Fermions at fillings 1/3, 4/9 and 3/5 of the lowest Landau level, with V₁ = 1, V₃ = 1, V₅ = 1 and V₇ = 0.1

Spin-polarized fermions on the infinite plane are confined to the lowest Landau level, with ν particles per flux quantum. A pair with relative angular momentum m costs Vₘ, with V₁ = 1, V₃ = 1, V₅ = 1 and V₇ = 0.1, and all others zero. We bound e, the least energy per particle, in this projected model.

Bounds are rounded outwards: lower ones down, and upper ones (the trial states' energies) up. Gaps and percentages come from the printed numbers.

The guiding centres Rⱼ have a structure factor s = ⟨|Σⱼ exp(ik·Rⱼ)|²⟩/N ≥ 0, averaged over angles and without the mean density's peak. Write x = k² and [f] = ∫s f exp(−x/2) dx. A particle has on average aₘ = 2ν − 2(−1)ᵐ + [Lₘ] ≥ 0 partners of relative angular momentum m, with Laguerre's Lₘ(x). The statistics make aₘ = 0 for even m. Pairs of holes can't be negative in number either, so aₘ ≥ 8 − 4/ν for odd m. With U = L₁ + L₃ + L₅ + 0.1L₇ = 31/10 − (97/10)x + (151/20)x² − (29/12)x³ + (17/48)x⁴ − (31/1200)x⁵ + (7/7200)x⁶ − (1/50400)x⁷, e = ½ΣVₘaₘ = 3.1ν + 3.1 + [U]/2. Since s ≥ 0, any W ≤ U has [W] ≤ [U]. A certificate is a W whose moment the constraints bound from below. Interval arithmetic proves each inequality for all x > 0.

Those are the pair constraints. For three-fermion operators O, ⟨O†O + OO†⟩ ≥ 0 gives matrix conditions on the same unknowns. T2 is for a pair with odd m and a hole with angular momentum j about it, up to some m + j. Its diagonal is aₘ/4 + [ψ] ≥ 1, where ψ = 2(i!/(i + l)!) xˡ Lᵢ⁽ˡ⁾(x)² exp(−x/2), i = min(m, j) and l = |m − j|. T1 is for three particles, up to some total angular momentum, and starts with 3a₁ + a₃ ≥ 16 − 16/(3ν).

ν = 1/3. Use T2 for m = 3 and j = 2, with ψ = (2/3)x(3 − 3x + (1/2)x²)² exp(−x/2). The optimum with pair constraints alone violates it, with a₃/4 + [ψ] = 0.859.
W = −1.636L₀ − 0.918L₂ + 0.432L₃ − 0.479L₄ + 0.626L₅ − 0.232L₆ − 0.033L₈ + 0.007L₁₀ + 0.003L₁₁ + 0.34ψ = −2.23 + 0.879x − 0.16x²/2 + 0.377x³/6 − 0.679x⁴/24 − 0.536x⁵/120 + 1.7x⁶/720 − 1.566x⁷/5040 + 0.777x⁸/40320 − 0.235x⁹/362880 + 0.04x¹⁰/3628800 − 0.003x¹¹/39916800 + 0.34ψ ≤ U

x | 0.5 | 1 | 1.5 | 2 | 4 | 6.4 | 13
U | −0.143 | −1.137 | −1.011 | −0.534 | −1.696 | −8.353 | −185
W | −1.571 | −1.364 | −1.012 | −0.602 | −1.982 | −8.360 | −185

So [W] = −8.364 + 4.46ν + 0.347a₃ + 0.626a₅ + 0.003a₁₁ + 0.34(a₃/4 + [ψ] − 1), and e ≥ 62/15 − 2579/750 = 521/750.

ν = 4/9. Use T2 for m = 1 and j = 1, with ψ = 2(1 − x)² exp(−x/2). The optimum with pair constraints alone violates it, with a₁/4 + [ψ] = 0.805.
W = −2.22L₀ + 0.24075L₁ − 1.083L₂ − 0.735L₄ + 0.541L₅ − 0.247L₆ − 0.033L₈ + 0.005L₁₀ + 0.002L₁₁ + 0.963ψ = −3.52925 + 3.83425x − 4.377x²/2 + 3.388x³/6 − 2.335x⁴/24 + 0.605x⁵/120 + 0.803x⁶/720 − 0.996x⁷/5040 + 0.522x⁸/40320 − 0.16x⁹/362880 + 0.027x¹⁰/3628800 − 0.002x¹¹/39916800 + 0.963ψ ≤ U

x | 0.5 | 1 | 1.5 | 2 | 4 | 6.2 | 10 | 13.9
U | −0.143 | −1.137 | −1.011 | −0.534 | −1.696 | −7.881 | −23.42 | −324
W | −1.720 | −1.410 | −1.013 | −0.735 | −2.397 | −7.883 | −24.86 | −324

So [W] = −9.2305 + 7.0585ν + 0.541a₅ + 0.002a₁₁ + 0.963(a₁/4 + [ψ] − 1), and e ≥ 403/90 − 109681/36000 = 17173/12000.

ν = 3/5. Use T2 for m = 1 and j = 1, with ψ = 2(1 − x)² exp(−x/2). The optimum with pair constraints alone violates it, with a₁/4 + [ψ] = 0.861.
W = −2.42L₀ + 0.2425L₁ − 1.17L₂ − 0.76L₄ + 0.59L₅ − 0.2L₆ + 0.1L₇ + 0.97ψ = −3.6175 + (43/16)x − 0.73x²/2 − 2.36x³/6 + 2.69x⁴/24 − 1.49x⁵/120 + 0.5x⁶/720 − 0.1x⁷/5040 + 0.97ψ ≤ U

x | 0.5 | 1 | 1.6 | 4 | 6.7 | 10 | 15.8
U | −0.143 | −1.137 | −0.925 | −1.696 | −8.991 | −23.42 | −914
W | −2.030 | −1.588 | −0.934 | −3.020 | −9.072 | −30.32 | −918

So [W] = −4.734 + 0.59(a₅ − 4/3) + 0.1(a₇ − 4/3) + 0.97(a₁/4 + [ψ] − 1), and e ≥ 4.96 − 2.367 = 2.593.

Upper bounds come from Hartree–Fock states. Uniform occupation gives 2νΣVₘ, and each density wave adds its direct energy less its exchange. Laughlin's 1/p state has aₘ = 0 for m < p, so its energy is at most the largest that the constraints then allow. Two crystals that converged poorly are left out.

State | ν = 1/3 | ν = 4/9 | ν = 3/5
uniform occupation | 2.07 | 2.756 | 3.720
stripes | 1.36 (period 6.1) | 2.118 (period 6.3) | 3.268 (period 6.2)
triangular Wigner crystal | 1.94 | – | –
triangular crystal of 2-particle bubbles | 1.33 | 2.338 | 3.360 (of holes)
triangular crystal of 3-particle bubbles | 1.33 | 2.128 | 3.254 (of holes)
triangular crystal of 4-particle bubbles | 1.63 | 2.212 | 3.355 (of holes)
Laughlin fluid | 2.71 (1/3) | – | –
domains of Laughlin's 1/3 and 2/3 | – | 3.579 | 4.259

Optimized lower bounds follow, first from the pair constraints up to a given m, and last with one group of them left out.

Constraints | ν = 1/3 | ν = 4/9 | ν = 3/5 | Time
m ≤ 7 | 0.38 | 1.059 | 2.567 | 0.04 s
m ≤ 11 | 0.67 | 1.369 | 2.775 | 0.06 s
m ≤ 15 | 0.68 | 1.371 | 2.776 | 0.07 s
m ≤ 19 | 0.68 | 1.372 | 2.777 | 0.1 s
pairs and T1 to 15 | 0.68 | 1.557 | 2.838 | 0.3 s
pairs and T2 to 4 | 0.70 | 1.433 | 2.826 | 0.1 s
pairs and T2 to 10 | 0.81 | 1.612 | 2.904 | 0.7 s
pairs and T1 to 15 and T2 to 16 | 0.86 | 1.719 | 2.974 | 1.1 s
m ≤ 19 without aₘ ≥ 0 | 0.09 | 1.114 | 2.777 | –
m ≤ 19 without hole pairs | – | – | 2.538 | –

With gaps relative to the best trial energy:
At ν = 1/3, 0.86 ≤ e ≤ 1.33 (35%); T1 and T2 close 28% of the gap that pairs leave.
At ν = 4/9, 1.719 ≤ e ≤ 2.118 (19%); T1 and T2 close 47% of the gap that pairs leave.
At ν = 3/5, 2.974 ≤ e ≤ 3.254 (8.6%); T1 and T2 close 41% of the gap that pairs leave.

The first amplitudes at the relaxations' optima are uncertified, and 0 means under 0.0005.

m | 1 | 3 | 5 | 7
ν = 1/3: aₘ with pair constraints | 1.03 | 0 | 0 | 3.44
with T1 and T2 | 1.08 | 0.32 | 0 | 3.29
in the best trial state | 1.51 | 0.60 | 0.45 | 0.94
ν = 4/9: aₘ with pair constraints | 1.82 | 0.39 | 0 | 5.40
with T1 and T2 | 1.54 | 1.12 | 0.43 | 3.47
in the best trial state | 1.75 | 1.03 | 1.29 | 1.70
ν = 3/5: aₘ with pair constraints | 2.41 | 1.33 | 1.33 | 4.80
with T1 and T2 | 2.23 | 1.93 | 1.43 | 3.62
in the best trial state | 2.36 | 1.91 | 2.00 | 2.33